NeH⁹⁺ at a bond length of 0.12: a two-sided bound from Temple's inequality, with a James–Coolidge function

Electrons 1 and 2 move around two fixed nuclei on the z axis: A, of charge 10, at z = −0.06, and B, of charge 1, at z = 0.06. Electron 1's distances from them are a₁ and b₁, electron 2's are a₂ and b₂, u is the distance between the electrons, and ∇ acts on the coordinates of both. E is the ground-state energy. In atomic units, without the constant Coulomb energy between A and B,
  H = −∇²/2 + V, with V = −10/a₁ − 10/a₂ − 1/b₁ − 1/b₂ + 1/u.
The task is to bound E from both sides, without a basis set. Proved bounds are rounded outwards at each step, starting from unrounded values, and the window comes from the printed bounds.

Use the prolate spheroidal coordinates λ₁ = (a₁ + b₁)/0.12 and μ₁ = (a₁ − b₁)/0.12, let p₁ = λ₁² − μ₁², and likewise for electron 2, so that V = 1/u − 550λ₁/(3p₁) − 550λ₂/(3p₂) + 150μ₁/p₁ + 150μ₂/p₂. The ground state is unique and positive, so it is a function of λ₁, μ₁, λ₂, μ₂ and u that is symmetric in 1 and 2. With Δ = ∇²,
  |∇λ₁|² = 2500(λ₁² − 1)/(9p₁), |∇μ₁|² = 2500(1 − μ₁²)/(9p₁), |∇u|² = 2, Δλ₁ = 5000λ₁/(9p₁), Δμ₁ = −5000μ₁/(9p₁), Δu = 4/u,
  ∇λ₁·∇u = (λ₁(p₁ − λ₂² − μ₂² + 2500u²/9) + 2λ₂μ₁μ₂)/(2up₁),
  ∇μ₁·∇u = −(μ₁(−p₁ − λ₂² − μ₂² + 2500u²/9) + 2λ₁λ₂μ₂)/(2up₁),
and likewise with 1 and 2 exchanged. The other products of gradients are 0.

Let E₁ be the next level among states of this form. On these states (H − E)(H − E₁) ≥ 0, as no level lies between. For a trial state with mean ⟨H⟩ < E₁ and variance σ² = ⟨H²⟩ − ⟨H⟩², that gives
  ⟨H⟩ − σ²/(E₁ − ⟨H⟩) ≤ E ≤ ⟨H⟩ (Temple's inequality).
E₁ may be replaced by a proved lower bound that is still above ⟨H⟩, but not by a variational estimate, which is too high. So first bound E₁ from below.

Leaving out the repulsion can only lower each level, and leaves sums of two orbital energies. The two orbitals have opposite angular momenta about the axis, and a larger angular momentum costs more. The lowest such state of this form is 1σ², and every other is at least as high as 1σ2σ or 1π².

To bound the orbital energies from below, let T = (k² − ∇²)/2 for one electron, and let −U be its attraction to the nuclei. By the Birman–Schwinger principle, it has as many levels below −k²/2 as kT⁻¹U has eigenvalues above k. For one nucleus of charge Z, that operator's eigenvalues are Z/n, and its eigenfunctions are the Sturmians of shell n, which are hydrogen-like orbitals that all have the exponent k. Keep the shells n ≤ N on each nucleus, and raise its other eigenvalues to Z/(N + 1). The result is the constant 11/(N + 1) plus an operator of finite rank, whose eigenvalues come from the Sturmians' overlaps, such as (1 + kR) exp(−kR) for two 1s Sturmians a distance R apart. Solving for k, separately for each parity in x and y, gives these lower bounds:
  orbital | N = 1 | N = 2 | N = 3
  1σ | −57.46 | −57.04 | −57.04
  2σ | −15.84 | −15.43 | −15.40
  1π | −15.14 | −15.03 | −15.01
Those for N = 3 were verified in interval arithmetic. They give −72.44 for 1σ2σ and −30.02 for 1π², which proves E₁ ≥ −72.44.

Now take ψ = P exp(−S), with P a polynomial and S = α(λ₁ + λ₂) + β(μ₁ + μ₂). Then
  Hψ = (WP + ∇S·∇P − ΔP/2) exp(−S), with W = V + ΔS/2 − |∇S|²/2.
If every term of P has a factor 1 + u/2 or u², the pole 1/u cancels. The variance is the mean square of Hψ/ψ − ⟨H⟩, the deviation of the local energy. The tables of regions show where that is large, but do not steer the search. Each round screens the unused terms in a fixed list of 46, with rough integrals and exponents. It shortlists the three that look best and, at random, up to three that look poorer, optimizes these more accurately, and keeps whichever gives the least σ². From round 4 on, it also keeps the runner-up, not counting near-ties, if that cuts σ² by a further 12% or so. For each state that is kept, P is optimized again after S is rounded. These rounds are only computed, and the last state is then treated rigorously.

Start with S = 0.63(λ₁ + λ₂) + 0.56(μ₁ + μ₂) and P = 1 + u/2.
Then ⟨H⟩ ≈ −107.30 and σ² ≈ 12. Temple's correction is about 12/35 ≈ 0.34.

Round 1. Of five regions, which may overlap, these have the largest shares of the variance:
  region | probability | share of σ² | mean deviation there
  u < 0.1 | 11% | 21% | −1.9
  an electron within 0.05 of a nucleus | 19% | 53% | −1
  μ₁μ₂ > 0.4 | 19% | 26% | −1.8
With the parameters that minimize σ² for each shortlisted term:
  term | its coefficient | ⟨H⟩ | σ²
  (1 + u/2)(λ₁μ₂² + λ₂μ₁²) | 0.0041 | −107.31 | 6.89
  (1 + u/2)(μ₁² + μ₂²) | 0.016 | −107.31 | 5.58
  (1 + u/2)(λ₁μ₁² + λ₂μ₂²) | 0.011 | −107.31 | 7.15
  μ₁μ₂u² | −0.11 | −107.30 | 11.4
Keep (1 + u/2)(μ₁² + μ₂²). Rounded, S = 0.628(λ₁ + λ₂) + 0.547(μ₁ + μ₂) and P = (1 + u/2)(1 + 0.016(μ₁² + μ₂²)).
Then ⟨H⟩ ≈ −107.31 and σ² ≈ 5.6. Temple's correction is about 5.6/35 ≈ 0.16.

Round 2. Of five regions, which may overlap, these have the largest shares of the variance:
  region | probability | share of σ² | mean deviation there
  u < 0.1 | 11% | 25% | −2.5
  an electron within 0.05 of a nucleus | 19% | 25% | −0.3
  μ₁μ₂ > 0.4 | 19% | 23% | −1.2
With the parameters that minimize σ² for each shortlisted term:
  term | its coefficient | ⟨H⟩ | σ²
  u² | −0.55 | −107.33 | 1.74
  u³ | −0.75 | −107.33 | 3.88
  u²(λ₁ + λ₂) | −0.046 | −107.32 | 3.77
  μ₁μ₂u² | no gain (meaning under about 1%)
  u³(λ₁μ₂ + λ₂μ₁) | 0.014 | −107.31 | 5.52
  (1 + u/2)(λ₁²μ₂ + λ₂²μ₁) | −0.00021 | −107.31 | 5.49
Keep u². Rounded, S = 0.623(λ₁ + λ₂) + 0.545(μ₁ + μ₂) and P = (1 + u/2)(1 + 0.018(μ₁² + μ₂²)) − 0.6u².
Then ⟨H⟩ ≈ −107.33 and σ² ≈ 1.8. Temple's correction is about 1.8/35 ≈ 0.051.

Round 3. Of five regions, which may overlap, these have the largest shares of the variance:
  region | probability | share of σ² | mean deviation there
  an electron within 0.05 of a nucleus | 19% | 34% | −0.2
  an electron over 0.3 from both nuclei | 9% | 22% | −1.5
  μ₁μ₂ > 0.4 | 19% | 19% | 0.2
With the parameters that minimize σ² for each shortlisted term:
  term | its coefficient | ⟨H⟩ | σ²
  u³ | 0.73 | −107.34 | 1.27
  u²(λ₁ + λ₂) | 0.036 | −107.34 | 1.40
  u²(λ₁² + λ₂²) | 0.0039 | −107.34 | 1.43
  u²(λ₁²μ₂ + λ₂²μ₁) | no gain
Keep u³. Rounded, S = 0.622(λ₁ + λ₂) + 0.544(μ₁ + μ₂) and P = (1 + u/2)(1 + 0.018(μ₁² + μ₂²)) − 0.9u² + 0.7u³.
Then ⟨H⟩ ≈ −107.33 and σ² ≈ 1.3. Temple's correction is about 1.3/35 ≈ 0.037.

Round 4. Of five regions, which may overlap, these have the largest shares of the variance:
  region | probability | share of σ² | mean deviation there
  u < 0.1 | 12% | 16% | 0.1
  an electron within 0.05 of a nucleus | 19% | 43% | −0.3
  μ₁μ₂ > 0.4 | 19% | 23% | 0.3
With the parameters that minimize σ² for each shortlisted term:
  term | its coefficient | ⟨H⟩ | σ²
  (1 + u/2)(λ₁² + λ₂²) | 0.00098 | −107.34 | 1.14
  μ₁μ₂(1 + u/2) | no gain
  (1 + u/2)(λ₁μ₁ + λ₂μ₂) | 0.0031 | −107.34 | 1.15
  (1 + u/2)(λ₁λ₂μ₁ + λ₁λ₂μ₂) | 0.00027 | −107.34 | 1.25
  (1 + u/2)(μ₁³ + μ₂³) | 0.0026 | −107.33 | 1.10
  (1 + u/2)(λ₁μ₁μ₂ + λ₂μ₁μ₂) | no gain
Keep (1 + u/2)(μ₁³ + μ₂³). Rounded, S = 0.622(λ₁ + λ₂) + 0.547(μ₁ + μ₂) and P = (1 + u/2)(1 + 0.02(μ₁² + μ₂²) + 0.0025(μ₁³ + μ₂³)) − 0.86u² + 0.7u³.
Then ⟨H⟩ ≈ −107.33 and σ² ≈ 1.1. Temple's correction is about 1.1/35 ≈ 0.031.

Round 5. Of five regions, which may overlap, these have the largest shares of the variance:
  region | probability | share of σ² | mean deviation there
  u < 0.1 | 12% | 19% | within ±0.05
  an electron within 0.05 of a nucleus | 19% | 39% | −0.1
  μ₁μ₂ > 0.4 | 19% | 28% | 0.5
With the parameters that minimize σ² for each shortlisted term:
  term | its coefficient | ⟨H⟩ | σ²
  (1 + u/2)(λ₁μ₁ + λ₂μ₂) | 0.0041 | −107.337 | 0.918
  λ₁λ₂(1 + u/2) | −0.0012 | −107.336 | 0.988
  (1 + u/2)(λ₁ + λ₂) | 0.033 | −107.335 | 1.04
  (1 + u/2)(λ₁² + λ₂²) | 0.00084 | −107.337 | 0.977
The table's best two together give σ² ≈ 0.785.
Keep (1 + u/2)(λ₁μ₁ + λ₂μ₂) and (1 + u/2)(λ₁² + λ₂²). Rounded, S = 0.623(λ₁ + λ₂) + 0.549(μ₁ + μ₂) and P = (1 + u/2)(1 + 0.02(μ₁² + μ₂²) + 0.003(μ₁³ + μ₂³) + 0.004(λ₁μ₁ + λ₂μ₂) + 0.0008(λ₁² + λ₂²)) − 0.9u² + 0.6u³.
Then ⟨H⟩ ≈ −107.339 and σ² ≈ 0.80. Temple's correction is about 0.80/35 ≈ 0.023.

Round 6. With the parameters that minimize σ² for each shortlisted term:
  term | its coefficient | ⟨H⟩ | σ²
  (1 + u/2)(μ₁²μ₂ + μ₁μ₂²) | −0.00079 | −107.339 | 0.772
  (1 + u/2)(λ₁λ₂μ₁ + λ₁λ₂μ₂) | no gain
  (1 + u/2)(λ₁²λ₂ + λ₁λ₂²) | −0.00012 | −107.341 | 0.624
  λ₁λ₂(1 + u/2) | −0.0013 | −107.340 | 0.661
  u⁴ | −0.96 | −107.340 | 0.715
Keep (1 + u/2)(λ₁²λ₂ + λ₁λ₂²). Rounded, S = 0.622(λ₁ + λ₂) + 0.549(μ₁ + μ₂) and P = (1 + u/2)(1 + 0.02(μ₁² + μ₂²) + 0.003(μ₁³ + μ₂³) + 0.004(λ₁μ₁ + λ₂μ₂) + 0.0012(λ₁² + λ₂²) − 0.0001(λ₁²λ₂ + λ₁λ₂²)) − 0.96u² + 0.8u³.
Then ⟨H⟩ ≈ −107.340 and σ² ≈ 0.64. Temple's correction is about 0.64/35 ≈ 0.018.

Round 7. Of five regions, which may overlap, these have the largest shares of the variance:
  region | probability | share of σ² | mean deviation there
  u < 0.1 | 12% | 27% | −0.2
  an electron within 0.05 of a nucleus | 19% | 45% | −0.2
  μ₁μ₂ > 0.4 | 19% | 32% | 0.1
With the parameters that minimize σ² for each shortlisted term:
  term | its coefficient | ⟨H⟩ | σ²
  λ₁λ₂(1 + u/2) | 0.00077 | −107.341 | 0.616
  u²(λ₁ + λ₂) | 0.028 | −107.341 | 0.594
  u⁴ | −0.87 | −107.341 | 0.567
  u²(λ₁²μ₂ + λ₂²μ₁) | no gain
  μ₁μ₂u³ | no gain
One more, within 2% of the best, is left out of the table.
Keep u⁴. Rounded, S = 0.622(λ₁ + λ₂) + 0.549(μ₁ + μ₂) and P = (1 + u/2)(1 + 0.02(μ₁² + μ₂²) + 0.003(μ₁³ + μ₂³) + 0.004(λ₁μ₁ + λ₂μ₂) + 0.0012(λ₁² + λ₂²) − 0.0001(λ₁²λ₂ + λ₁λ₂²)) − 1.1u² + 1.5u³ − 0.9u⁴.
Then ⟨H⟩ ≈ −107.341 and σ² ≈ 0.58. Temple's correction is about 0.58/35 ≈ 0.017.

Round 8. With the parameters that minimize σ² for each shortlisted term:
  term | its coefficient | ⟨H⟩ | σ²
  λ₁λ₂u² | 0.0084 | −107.341 | 0.483
  (1 + u/2)(λ₁λ₂μ₁ + λ₁λ₂μ₂) | −0.00056 | −107.341 | 0.516
  u²(μ₁³ + μ₂³) | 0.0090 | −107.341 | 0.560
  u²(μ₁ + μ₂) | no gain
  u²(λ₁ + λ₂) | 0.033 | −107.341 | 0.525
The table's best two together give σ² ≈ 0.410.
Keep λ₁λ₂u² and (1 + u/2)(λ₁λ₂μ₁ + λ₁λ₂μ₂). Rounded, S = 0.622(λ₁ + λ₂) + 0.549(μ₁ + μ₂) and P = (1 + u/2)(1 + 0.02(μ₁² + μ₂²) + 0.003(μ₁³ + μ₂³) + 0.006(λ₁μ₁ + λ₂μ₂) + 0.0015(λ₁² + λ₂²) − 0.00027(λ₁²λ₂ + λ₁λ₂²) − 0.0007(λ₁λ₂μ₁ + λ₁λ₂μ₂)) − 1.2u² + 1.7u³ − 1.4u⁴ + 0.0095λ₁λ₂u².
Then ⟨H⟩ ≈ −107.341 and σ² ≈ 0.43. Temple's correction is about 0.43/35 ≈ 0.012.

Round 9. Of five regions, which may overlap, these have the largest shares of the variance:
  region | probability | share of σ² | mean deviation there
  u < 0.1 | 12% | 29% | 0.2
  an electron within 0.05 of a nucleus | 19% | 49% | within ±0.05
  μ₁μ₂ > 0.4 | 19% | 34% | 0.2
With the parameters that minimize σ² for each shortlisted term:
  term | its coefficient | ⟨H⟩ | σ²
  (1 + u/2)(λ₁μ₁² + λ₂μ₂²) | no gain
  u²(λ₁μ₂² + λ₂μ₁²) | −0.0033 | −107.341 | 0.385
  u²(μ₁ + μ₂) | 0.032 | −107.341 | 0.387
  u²(λ₁ + λ₂) | no gain
  u²(μ₁² + μ₂²) | −0.027 | −107.341 | 0.374
Keep u²(μ₁² + μ₂²). Rounded, S = 0.62(λ₁ + λ₂) + 0.55(μ₁ + μ₂) and P = (1 + u/2)(1 + 0.021(μ₁² + μ₂²) + 0.0033(μ₁³ + μ₂³) + 0.007(λ₁μ₁ + λ₂μ₂) + 0.0013(λ₁² + λ₂²) − 0.0003(λ₁²λ₂ + λ₁λ₂²) − 0.0008(λ₁λ₂μ₁ + λ₁λ₂μ₂)) − 1.16u² + 1.7u³ − 1.4u⁴ + 0.01λ₁λ₂u² − 0.03u²(μ₁² + μ₂²).
Then ⟨H⟩ ≈ −107.341 and σ² ≈ 0.39. Temple's correction is about 0.39/35 ≈ 0.011.

Round 10. With the parameters that minimize σ² for each shortlisted term:
  term | its coefficient | ⟨H⟩ | σ²
  u³(λ₁ + λ₂) | −0.092 | −107.341 | 0.353
  λ₁λ₂(1 + u/2) | no gain
  μ₁μ₂u³ | −0.079 | −107.341 | 0.363
  (1 + u/2)(λ₁²μ₂ + λ₂²μ₁) | no gain
One more, within 2% of the best, is left out of the table.
Keep u³(λ₁ + λ₂). Rounded, S = 0.622(λ₁ + λ₂) + 0.549(μ₁ + μ₂) and P = (1 + u/2)(1 + 0.021(μ₁² + μ₂²) + 0.0031(μ₁³ + μ₂³) + 0.006(λ₁μ₁ + λ₂μ₂) + 0.0017(λ₁² + λ₂²) − 0.00033(λ₁²λ₂ + λ₁λ₂²) − 0.00078(λ₁λ₂μ₁ + λ₁λ₂μ₂)) − 1.16u² + 1.8u³ − 0.23u⁴ + 0.017λ₁λ₂u² − 0.03u²(μ₁² + μ₂²) − 0.1u³(λ₁ + λ₂).
Then ⟨H⟩ ≈ −107.341 and σ² ≈ 0.36. Temple's correction is about 0.36/35 ≈ 0.010.

Round 11. Of five regions, which may overlap, these have the largest shares of the variance:
  region | probability | share of σ² | mean deviation there
  u < 0.1 | 12% | 32% | within ±0.05
  an electron within 0.05 of a nucleus | 19% | 52% | within ±0.05
  μ₁μ₂ > 0.4 | 19% | 34% | 0.2
With the parameters that minimize σ² for each shortlisted term:
  term | its coefficient | ⟨H⟩ | σ²
  u²(λ₁ + λ₂) | no gain
  u³(μ₁³ + μ₂³) | no gain
  (1 + u/2)(λ₁³ + λ₂³) | 0.00011 | −107.341 | 0.338
  u²(λ₁λ₂μ₁ + λ₁λ₂μ₂) | no gain
Two more, within 2% of the best, are left out of the table.
Keep (1 + u/2)(λ₁³ + λ₂³). Rounded, S = 0.62(λ₁ + λ₂) + 0.55(μ₁ + μ₂) and P = (1 + u/2)(1 + 0.021(μ₁² + μ₂²) + 0.0033(μ₁³ + μ₂³) + 0.007(λ₁μ₁ + λ₂μ₂) + 0.0009(λ₁² + λ₂²) − 0.00033(λ₁²λ₂ + λ₁λ₂²) − 0.0008(λ₁λ₂μ₁ + λ₁λ₂μ₂) + 0.00009(λ₁³ + λ₂³)) − 1.15u² + 1.8u³ + 0.2u⁴ + 0.02λ₁λ₂u² − 0.03u²(μ₁² + μ₂²) − 0.14u³(λ₁ + λ₂).
Then ⟨H⟩ ≈ −107.341 and σ² ≈ 0.35. Temple's correction is about 0.35/35 ≈ 0.010.
In one more round, the best shortlisted term cuts σ² by less than 4%, so stop here.

For the last state kept, Neumann's expansion of 1/u reduces the integrals to one dimension, where they were enclosed in interval arithmetic. One term of (Hψ)² has a factor 1/u², which that expansion can't treat. It is the square of a vector's component along the line between the electrons, and where they are close it was bounded by the whole vector's square, which adds a little to the variance. The result is ⟨H⟩ ≈ −107.34111 and σ² ≤ 0.354. Temple's correction is at most 0.354/34.9 ≤ 0.0102, which proves −107.3514 ≤ E ≤ −107.3411, a window of 0.010.